Ground state of 13 particles with the logarithmic repulsion −ln r in a 2D Mexican-hat trap

13 identical classical particles move in 2 dimensions, each with the energy U = ρ⁴/4 − ρ² at distance ρ from the centre. Each of the 78 pairs adds v = −ln r, with r the straight-line distance. Enclose the lowest energy E₀ over all configurations.

Bounds are rounded outwards (lower ones down, upper ones up). Gaps come from the printed bounds.

The tangent in r² at r = 2.81 gives v ≥ −0.53319 − 0.063323r² (rounded outwards). As Σ_pairs r² ≤ 13 Σρ², each particle is left with U − 0.823199ρ² ≥ −3.3241, and E₀ ≥ −84.9. A regular 13-gon at ρ = 1.91 has the distances 0.914, 1.775, 2.533, 3.144, 3.572, 3.792. Unrounded, they give v = 0.089721, −0.57394, −0.92946, −1.1454, −1.2731, −1.3329, with U = −0.320942, so E₀ ≤ −71.318.

The best of 600 numerical descents (13 mirror lines), with its particles grouped by ρ, and with distances and energies from the unrounded positions:
particles | ρ | azimuths φ (°) | nearest r | ΣU | Σv within
13 | 1.909 | 0 28 55 83 111 138 166 194 222 249 277 305 332 | 0.914 | −4.197 | −67.121
The total, verified and rounded up, gives E₀ ≤ −71.318.

Let K(x, x′) = Σ_m K_m(ρ, ρ′) cos m(φ − φ′). If each K_m is a positive semidefinite form in a few functions of ρ, then Σ_ij K, with i = j included, is a sum of squares. Subtracting it and sharing the one-body terms among the pairs gives E₀ ≥ 78 min [v − 2K(x, x′) + W(x) + W(x′)] with W = [U − K(x, x)]/12. With functions adapted to the trial configuration above, a semidefinite program picks K at sampled positions, and the minimum is then bounded rigorously on small cells, and far out by the growth of U. Its dual, the relaxed optimum, is a pair distribution that no configuration need have. The table gives its (uncertified) particle count and mean ρ. Gaps are relative to 13a|v′(a)| = 13.0, with a = 0.914 the median nearest distance.
functions for m = 0, 1, … | relaxed optimum | lower bound | gap | seconds
3 1 1 1 | 13 at 1.92 | −74.95 | 28% | 6.4
4 2 1 1 1 1 | 13 at 1.91 | −72.37 | 8.1% | 7.7
5 3 3 2 2 1 1 1 1 | 13 at 1.91 | −71.450 | 1.0% | 10
6 5 4 4 3 3 2 2 2 2 1 1 1 | 13 at 1.91 | −71.330 | 0.092% | 12

A harmonic costs nothing on a thin ring where its own sum vanishes. On the trial's largest row, the unrounded angles give Σ_ij cos m(φ − φ′) = 0 for m = 1 to 12. Most of the best kernel's gap of 0.012 is lost in passing from sampled positions to whole cells.

In all, −71.330 ≤ E₀ ≤ −71.318, a gap of 0.092% against the tangent's 104%.